The order of the low levels of NeB¹³⁺ at R = 0.25 bohr

Two electrons move in the continuum around fixed nuclei: Ne and B are a distance R apart, where R = 0.25. In atomic units Ĥ = h₁ + h₂ + 1/r₁₂, with h = −∇²/2 − 10/r_Ne − 5/r_B. Energies omit the nuclear repulsion, 50/0.25 = 200. The point group is C∞v, of whose rotations about the z axis only multiples of 45° are used to sort the states. Levels are numbered 1¹Σ⁺, 2¹Σ⁺, … in each sector. How much of their order can be proved?

Bounds are rounded outwards (lower ones down, upper ones up). Gaps come from the printed numbers.

The states of h below −9.4 are counted by the eigenvalues above 1 of its Birman–Schwinger kernel. Expanding that in 1300 Sturmians, with a bound on the rest, shows that eigenvalue number 15 is at most 0.898, so there are only 14: 6×σ + 3×π + δ. Gaussian orbitals |i⟩ approximate those, and 4×σ + 2×π more allow for correlation. Bounds on their residuals prove h ≥ Σ eᵢ|i⟩⟨i| − 9.4(1 − P), where P projects on all 22. These are the main ones used below, with their radius about the centre of charge, their mean inverse distance from each kind of centre (which shows where they sit) and their e:

orbital | √⟨r²⟩ | ⟨1/r_Ne⟩ | ⟨1/r_B⟩ | e
1σ | 0.178 | 9.82 | 4.59 | −70.952
2σ | 0.317 | 4.26 | 5.88 | −34.463
1π | 0.416 | 3.14 | 2.81 | −24.848
3σ | 0.552 | 2.87 | 2.07 | −21.736
4σ | 0.82 | 1.75 | 2.06 | −13.868
5σ | 0.71 | 1.82 | 1.87 | −13.088
2π | 0.74 | 1.70 | 1.73 | −12.693
1δ | 0.78 | 1.57 | 1.53 | −12.076
3π | 0.97 | 1.48 | 1.38 | −11.523

Without repulsion a configuration has its bare energy, the sum of its e. A state with an electron outside P is only known to lie above −70.952 − 9.4 = −80.352, a ceiling on every bound from these orbitals. Bazley's projection restores part of the repulsion: by Cauchy–Schwarz, 1/r₁₂ is at least the operator that is (Q r₁₂ Q)⁻¹ on a set Q of configurations and 0 elsewhere, so that replacement lowers every level. Here Q holds all 484 products, and the true Ĥ in the same space gives upper bounds (11 s). Each gap is relative to the level's distance below the one-electron ion at −70.949.

level | leading configuration (uncertified) | its bare energy | lower | upper | gap
1¹Σ⁺ | (1σ)² over 99% | −70.952 − 70.952 = −141.904 | −136.355 | −135.807 | 0.84%
1³Σ⁺ | 1σ 2σ over 99% | −70.952 − 34.463 = −105.415 | −102.418 | −102.355 | 0.20%
2¹Σ⁺ | 1σ 2σ over 99% | −70.952 − 34.463 = −105.415 | −101.426 | −101.115 | 1.0%
1³Π | 1σ 1π over 99% | −70.952 − 24.848 = −95.800 | −93.173 | −93.091 | 0.37%
1¹Π | 1σ 1π 99% | −70.952 − 24.848 = −95.800 | −92.822 | −92.602 | 1.0%
2³Σ⁺ | 1σ 3σ over 99% | −70.952 − 21.736 = −92.688 | −90.538 | −90.497 | 0.21%
3¹Σ⁺ | 1σ 3σ 99% | −70.952 − 21.736 = −92.688 | −90.219 | −90.064 | 0.81%
3³Σ⁺ | 1σ 4σ over 99% | −70.952 − 13.868 = −84.820 | −83.348 | −83.283 | 0.53%
4¹Σ⁺ | 1σ 4σ over 99% | −70.952 − 13.868 = −84.820 | −83.217 | −83.080 | 1.1%
4³Σ⁺ | 1σ 5σ over 99% | −70.952 − 13.088 = −84.040 | −82.404 | −82.288 | 1.0%
5¹Σ⁺ | 1σ 5σ over 99% | −70.952 − 13.088 = −84.040 | −82.371 | −82.237 | 1.2%
2³Π | 1σ 2π over 99% | −70.952 − 12.693 = −83.645 | −82.085 | −81.982 | 0.93%
2¹Π | 1σ 2π over 99% | −70.952 − 12.693 = −83.645 | −82.062 | −81.948 | 1.0%
1³Δ | 1σ 1δ over 99% | −70.952 − 12.076 = −83.028 | −81.684 | −81.458 | 2.2%
1¹Δ | 1σ 1δ over 99% | −70.952 − 12.076 = −83.028 | −81.682 | −81.442 | 2.3%
3³Π | 1σ 3π over 99% | −70.952 − 11.523 = −82.475 | −81.160 | −81.088 | 0.71%
3¹Π | 1σ 3π 99% | −70.952 − 11.523 = −82.475 | −81.072 | −80.947 | 1.3%

The same calculation puts every other level at −80.352 or above, so exactly 5·1 + 4·2 + 4·3 + 4·6 = 49 states lie lower, counting each level's spin and spatial degeneracy. The proved order is 1¹Σ⁺ < 1³Σ⁺ < 2¹Σ⁺ < 1³Π < 1¹Π < 2³Σ⁺ < 3¹Σ⁺ < 3³Σ⁺ < 4¹Σ⁺ < {4³Σ⁺, 5¹Σ⁺} < {2³Π, 2¹Π} < {1³Δ, 1¹Δ} < 3³Π < 3¹Π, with overlapping enclosures in braces.

Separate Temple–Lehmann bounds with correlated Gaussians narrow 1¹Σ⁺ to [−135.8212885, −135.8212506], 1³Σ⁺ to [−102.361057, −102.360579], 2¹Σ⁺ to [−101.13447, −101.13374], 1³Π to [−93.10164, −93.09998] and 3¹Σ⁺ to [−90.0860, −90.0845].

Where one configuration makes up at least half of both a triplet and a singlet of the same symmetry, the best of these enclosures test Hund's rule. The means are those of the pure configuration in each spin:

configuration | levels | ⟨r₁₂⟩ | ⟨1/r₁₂⟩ | singlet − triplet | lower level
1σ 2σ | 1³Σ⁺, 2¹Σ⁺ | 0.379, 0.316 | 3.08, 4.40 | [1.226109, 1.227317] | triplet
1σ 1π | 1³Π, 1¹Π | 0.433, 0.397 | 2.75, 3.30 | [0.27798, 0.49964] | triplet
1σ 3σ | 2³Σ⁺, 3¹Σ⁺ | 0.530, 0.518 | 2.22, 2.70 | [0.4110, 0.4535] | triplet
1σ 4σ | 3³Σ⁺, 4¹Σ⁺ | 0.795, 0.791 | 1.54, 1.73 | [0.066, 0.268] | triplet
1σ 5σ | 4³Σ⁺, 5¹Σ⁺ | 0.684, 0.682 | 1.76, 1.82 | [−0.083, 0.167] | undecided
1σ 2π | 2³Π, 2¹Π | 0.711, 0.710 | 1.67, 1.71 | [−0.080, 0.137] | undecided
1σ 1δ | 1³Δ, 1¹Δ | 0.748, 0.748 | 1.56, 1.58 | [−0.224, 0.242] | undecided
1σ 3π | 3³Π, 3¹Π | 0.921, 0.915 | 1.38, 1.51 | [0.016, 0.213] | triplet